Building the Kantorovich potential of four electrons on 10 sites of a square lattice

A finite lattice model has four electrons, at most one per site. The sites are A (0,0), B (2,0), C (3,0), D (0,1), E (1,1), F (2,1), G (4,1), H (2,2), J (3,2), K (2,3):

  A   B C
  D E F   G
      H J
      K

The Coulomb pair energy 120/r is rounded to w = 120, 85, 60, 54, 42, 40, 38, 33, 30, 29 at squared distances r² = 1, 2, 4, 5, 8, 9, 10, 13, 16, 17. The mean occupations are ρ = A 0.6, B 0.2, C 0.2, D 0.4, E 0.6, F 0.5, G 0.2, H 0.5, J 0.5, K 0.3. A plan is a mixture of configurations (lists of occupied sites) with these means, and V is the least mean repulsion of any plan. No quantum state with these occupations has less.

The pair energies are
   B   C   D   E   F  G   H   J   K
A 60  40 120  85  54 29  42  33  33
B    120  54  85 120 54  60  54  40
C         38  54  85 85  54  60  38
D            120  60 30  54  38  42
E                120 40  85  54  54
F                    60 120  85  60
G                        54  85  42
H                           120 120
J                                85

Given any potential u on the sites, call a configuration's repulsion minus its sum of u its net energy. If c is the lowest of the 210 net energies, averaging gives V ≥ c + Σ u_i ρ_i. Start from the potential of ρ less the one unit of charge nearest the site (its own first), rounded: u = A 151, B 180, C 149, D 185, E 233, F 242, G 128, H 227, J 175, K 149. The lowest is BDGH, with c = 306 − 180 − 185 − 128 − 227 = −414, so V ≥ −414 + 762.5 = 348.5.

If every lowest configuration has at most k electrons in a set S, but ρ(S) > k, raising u on S by δ gains δ(ρ(S) − k), until a fuller configuration ties. Each step scans many sets for an S with a large gain. It lists the configurations that are lowest, then one that ties with them soonest and its present net energy.
1. S = ABDEFHJK has ρ = 3.6 but gets 3 from BDGH. BDHJ has 4 there, at 380 − 180 − 185 − 227 − 175 = −387, so δ = 27. Now u = (178, 207, 149, 212, 260, 269, 128, 254, 202, 176), c = −495, V ≥ 364.7.
2. S = ACEF has ρ = 1.9 but gets none from BDGH, BDHJ. DFGK has 1 there, at 294 − 212 − 269 − 128 − 176 = −491, so δ = 4. Now u = (182, 207, 153, 212, 264, 273, 128, 254, 202, 176), c = −495, V ≥ 372.3.
3. S = AEJK has ρ = 2 but gets at most 1 from BDGH, BDHJ, DFGK. ACEH has 2 there, at 360 − 182 − 153 − 264 − 254 = −493, so δ = 2. Now u = (184, 207, 153, 212, 266, 273, 128, 254, 204, 178), c = −497, V ≥ 374.3.
4. S = ABF has ρ = 1.3 but gets 1 from ACEH, AEGH, BDHJ, DFGK, DFJK. AEFJ has 2 there, at 431 − 184 − 266 − 273 − 204 = −496, so δ = 1. Now u = (185, 208, 153, 212, 266, 274, 128, 254, 204, 178), c = −498, V ≥ 374.6.
5. S = ABK has ρ = 1.1 but gets 1 from ACEH, AEFJ, AEGH, BDHJ, DFGK, DFJK. AEFK has 2 there, at 406 − 185 − 266 − 274 − 178 = −497, so δ = 1. Now u = (186, 209, 153, 212, 266, 274, 128, 254, 204, 179), c = −499, V ≥ 374.7.

The lowest configurations can now be mixed into ρ, and such a plan attains the bound:
probability | configuration | repulsion | sum of u
0.2 | ACEH | 40 + 85 + 42 + 54 + 54 + 85 = 360 | 859
0.2 | AEFJ | 85 + 54 + 33 + 120 + 54 + 85 = 431 | 930
0.2 | BDHJ | 54 + 60 + 54 + 54 + 38 + 120 = 380 | 879
0.1 | AEFK | 85 + 54 + 33 + 120 + 54 + 60 = 406 | 905
0.1 | AEGH | 85 + 29 + 42 + 40 + 85 + 54 = 335 | 834
0.1 | DFGK | 60 + 30 + 42 + 60 + 60 + 42 = 294 | 793
0.1 | DFJK | 60 + 38 + 42 + 85 + 60 + 85 = 370 | 869
Hence V = 0.2·360 + 0.2·431 + 0.2·380 + 0.1·406 + 0.1·335 + 0.1·294 + 0.1·370 = 374.7, which is 129.48 below the mean field, Σ_{i<j} w_ij ρ_i ρ_j = 504.18. Relative to that 129.48, the gap was 20% initially, 7.7% after step 1, 0.31% after step 3 and 0.077% after step 4.